Ground state of 19 particles with the Yukawa repulsion exp(−r)/r on a cone

19 identical classical particles lie on the cone z = 2ρ, ρ ≤ 1 (ρ is the distance from the z axis). Each of the 171 pairs adds v = exp(−r)/r, with r the straight-line distance. Enclose the lowest energy E₀ over all configurations.

Bounds, including the cost of any other n, are rounded outwards (lower ones down, upper ones up). Gaps come from the printed bounds, and shares of the gap are rounded so that they add up.

The tangent in r² at r = 1.82 gives v ≥ 0.21455 − 0.037896r² (rounded outwards). All points lie in a ball of squared radius 1.5625, so Σ_pairs r² ≤ 564.0625, and E₀ ≥ 15.3. A regular 19-gon at ρ = 1 has the distances 0.329, 0.649, 0.952, 1.228, 1.471, 1.674, 1.832, 1.939, 1.993. Unrounded, they give v = 2.19, 0.804, 0.406, 0.238, 0.156, 0.112, 0.0874, 0.0742, 0.0684, so E₀ ≤ 78.6.

The best of 600 numerical descents (point group Cs), with its particles grouped by place on the meridian, and with distances and energies from the unrounded positions:
particles | ρ | z | azimuths φ (°) | nearest r | Σv within
1 | 0 | 0 | – | 0.588 | 0
2 | 0.26 to 0.28 | 0.53 to 0.55 | 0 180 | 0.54 | 1.07865
5 | 0.59 to 0.65 | 1.18 to 1.31 | 37 108 180 252 323 | 0.72 to 0.75 | 4.49755
11 | 1 | 2 | 0 33 66 98 131 163 197 229 262 294 327 | 0.56 to 0.57 | 17.91823
Pairs between rows add 1.81590 (1 with 2), 0.89279 (1 with 3), 0.52577 (1 with 4), 4.02413 (2 with 3), 2.09338 (2 with 4), 12.86457 (3 with 4). The total, verified and rounded up, gives E₀ ≤ 45.711.

Let K(x, x′) = Σ_m K_m(s, s′) cos m(φ − φ′), s being the place on the meridian. If each K_m is a positive semidefinite form in a few functions of s, then Σ_ij K, with i = j included, is a sum of squares. Subtracting it and sharing the one-body terms among the pairs gives E₀ ≥ 171 min [v − 2K(x, x′) + W(x) + W(x′)] with W = −K(x, x)/18. With functions adapted to the trial configuration above, a semidefinite program picks K at sampled positions, and the minimum is then bounded rigorously on small cells that cover all positions. Its dual, the relaxed optimum, is a pair distribution that no configuration need have. The table gives its (uncertified) particle count and mean z in zones cut midway between the rows above. Gaps are relative to 19a|v′(a)| = 30.1, with a = 0.562 the median nearest distance.
functions for m = 0, 1, … | relaxed optimum | lower bound | gap | seconds
5 2 1 | 1.47 at ≈0, 2.12 at 0.82, 0.55 at 0.98, 14.86 at 1.99 | 33.4 | 41% | 6.7
6 3 2 2 1 | 1.53 at ≈0, 1.95 at 0.74, 2.85 at 1.16, 12.67 at 2 | 41.48 | 14% | 7.0
8 6 4 3 2 2 1 1 | 1.19 at ≈0, 2.01 at 0.58, 4.4 at 1.24, 11.4 at 2 | 45.048 | 2.2% | 7.7
11 8 7 6 5 4 3 2 2 1 1 | 1 at ≈0, 2.06 at 0.55, 4.76 at 1.24, 11.18 at 2 | 45.648 | 0.21% | 12
13 12 11 9 8 7 6 5 5 4 3 2 2 1 1 | 1 at ≈0, 2.07 at 0.55, 4.76 at 1.25, 11.17 at 2 | 45.671 | 0.13% | 16

A harmonic costs nothing on a thin ring where its own sum vanishes. On the trial's largest row, the unrounded angles give Σ_ij cos m(φ − φ′) = 0.0001, 0.003, 0.002, 8×10⁻⁸, 0.002, 0.003, 2×10⁻⁶, 0.01, 0.07, 0.01, 120.71, 0.01, 0.14, 0.04 for m = 1 to 14. Of the best kernel's gap of 0.040 (with shares from unrounded values), 29% is the trial's Σ_ij K, led by m = 0 (24%). Passing from sampled positions to whole cells loses 60%, and the rest is pairs above the minimum.

The number n of particles with z < 1.625 is 8 in the trial and 7.83 in the best kernel's relaxed optimum. Once n is fixed, pairs with two, one or no particles there can have separate minima. For n = 8 a new kernel gives 28 × 0.27541641 + 88 × 0.26740779 + 55 × 0.26269939 ≥ 45.692. One more kernel is made for n = 0 to 7 together and one for n = 9 to 19 together (56 s in all), and each n takes the best bound from any kernel, the earlier ones included:
n | E, at least
0 to 5 | 47.046
6 | 46.527
7 | 45.933
8 | 45.692
9 | 46.116
10 | 46.809
11 to 19 | 47.519
Every ground state thus has n = 8, and any other n costs at least 0.22 more. In all, 45.692 ≤ E₀ ≤ 45.711, a gap of 0.063% against the tangent's 101%.